Squares of spin sums for a Heisenberg magnet on a wheel with five spokes

Site i has spin sᵢ and spin vector Sᵢ (ħ = 1). Enclose the lowest eigenvalue E₀ of
  (a) H = 2S₁·S₂ + 2S₁·S₅ + S₁·S₆ + 2S₂·S₃ + S₂·S₆ + 2S₃·S₄ + S₃·S₆ + 2S₄·S₅ + S₄·S₆ + S₅·S₆, with all spins 5/2
  (b) H = S₁·S₂ + S₁·S₅ + S₁·S₆ + S₂·S₃ + S₂·S₆ + S₃·S₄ + S₃·S₆ + S₄·S₅ + S₄·S₆ + S₅·S₆, with all spins 3/2

Bounds are rounded outwards (lower ones down, upper ones up). Percentages come from the rounded numbers as printed, and those for product states are rounded up.

(a) Each Sᵢ² is a number, so any diagonal may be added to the matrix of couplings. The diagonal (3, 3, 4, 3, 4, 1) makes it positive semidefinite:
  2H + 3S₁² + 3S₂² + 4S₃² + 3S₄² + 4S₅² + S₆² = (1/3)(3S₁ + 2S₂ + 2S₅ + S₆)² + (1/3)(2S₃ + 3S₄ + 2S₅ + S₆)² + (1/3)(S₂ + S₃ − S₅ + S₆)² + (−S₂ − S₃ + S₅)² + (1/3)(S₂ + 2S₃)².
So E₀ ≥ −[3·(35/4) + 3·(35/4) + 4·(35/4) + 3·(35/4) + 4·(35/4) + 35/4]/2 = −315/4 = −78.75. Not every square can vanish:
  (S₂ + S₃ − S₅ + S₆)² ≥ 5. With A = S₂ + S₃ + S₆ and B = S₅ it equals −(A + B)² + 2A² + 2B², which is least when A + B, A and B have the spins 4, 3/2 and 5/2.
  (−S₂ − S₃ + S₅)² ≥ 19/4. With A = S₂ + S₃ and B = S₅ it equals −(A + B)² + 2A² + 2B², which is least when the spins are 9/2, 2 and 5/2.
  (S₂ + 2S₃)² ≥ 35/4. With A = S₂ and B = S₃ it equals 2(A + B)² − A² + 2B², which is least when the spins are 0, 5/2 and 5/2.
This adds [(1/3)·5 + 19/4 + (1/3)·(35/4)]/2, and E₀ ≥ −889/12 ≥ −74.0834.

For an upper bound, take coherent spins in a plane, with sites 1 to 6 at 0°, 240°, 60°, 300°, 150°, 150°. Each bond gives its coupling times sᵢsⱼ times a cosine. Leaving out any zeros, ⟨H⟩ = (25/2)·(−1/2) + (25/2)·(−√3/2) + (25/4)·(−√3/2) + (25/2)·(−1) + (25/2)·(−1/2) + (25/2)·(−√3/2) + (25/4)·(−√3/2) + 25/4 = −75/4 − 75√3/4 ≤ −51.2259. For classical vectors of lengths sᵢ the same identity gives H ≥ −225/4, so no product state is more than 9.9% deeper.

To do better, take the state with
  S₂ + S₅ (spin 5) and S₁ + S₆ (spin 5) coupled to spin 0, with scalar product −30
  the singlet S₃·S₄ = −35/4
In a group of sites at its largest spin p, Sᵢ acts as sᵢ/p times the group's spin, and an inner bond gives sᵢsⱼ. A bond between separate factors of the state gives ⟨Sᵢᶻ⟩⟨Sⱼᶻ⟩. This gives ⟨H⟩ = 2·(−15/2) + 2·(−15/2) + 25/4 − 15/2 + 2·(−35/4) − 15/2 = −225/4 = −56.25.

Hence −74.0834 ≤ E₀ ≤ −56.25, a gap of 32% of the trial energy's depth below the spectrum's mean (at 0).

(b) The diagonal (3/2, 3/2, 2, 3/2, 2, 3/2) makes the couplings positive semidefinite:
  2H + (3/2)S₁² + (3/2)S₂² + 2S₃² + (3/2)S₄² + 2S₅² + (3/2)S₆² = (1/2)(S₂ + 2S₃ + S₄ + S₆)² + (1/4)(2S₁ + 2S₂ − S₄ + S₆)² + (1/2)(S₁ + S₄ + 2S₅ + S₆)² + (1/4)(S₄ + S₆)².
So E₀ ≥ −[(3/2)·(15/4) + (3/2)·(15/4) + 2·(15/4) + (3/2)·(15/4) + 2·(15/4) + (3/2)·(15/4)]/2 = −75/4 = −18.75. Also
  (S₂ + 2S₃ + S₄ + S₆)² ≥ 11/4. With A = S₂ + S₄ + S₆ and B = S₃ it equals 2(A + B)² − A² + 2B², which is least when the spins are 1, 5/2 and 3/2.
  (S₁ + S₄ + 2S₅ + S₆)² ≥ 11/4. With A = S₁ + S₄ + S₆ and B = S₅ it equals 2(A + B)² − A² + 2B², which is least when the spins are 1, 5/2 and 3/2.
This adds [(1/2)·(11/4) + (1/2)·(11/4)]/2, and E₀ ≥ −139/8 = −17.375.

For an upper bound, take coherent spins in a plane, with sites 1 to 6 at 0°, 240°, 60°, 300°, 180°, 120°. Then ⟨H⟩ = (9/4)·(−1/2) + (9/4)·(−1) + (9/4)·(−1/2) + (9/4)·(−1) + (9/4)·(−1/2) + (9/4)·(−1/2) + (9/4)·(1/2) + (9/4)·(−1/2) + (9/4)·(−1) + (9/4)·(1/2) = −81/8 = −10.125. For classical vectors the same identity gives H ≥ −45/4, so no product state is more than 11.2% deeper.

To do better, take the state with
  S₅ + S₆ (spin 3) and S₁ + S₄ (spin 3) coupled to spin 0, with scalar product −12
  the singlet S₂·S₃ = −15/4
This gives ⟨H⟩ = −3 − 3 − 15/4 − 3 − 3 + 9/4 = −27/2 = −13.5.

Hence −17.375 ≤ E₀ ≤ −13.5, a gap of 29% of the trial energy's depth below the spectrum's mean (at 0). Numerically (uncertified) E₀ ≈ −14.8683, so the lower bound has 65% of the slack.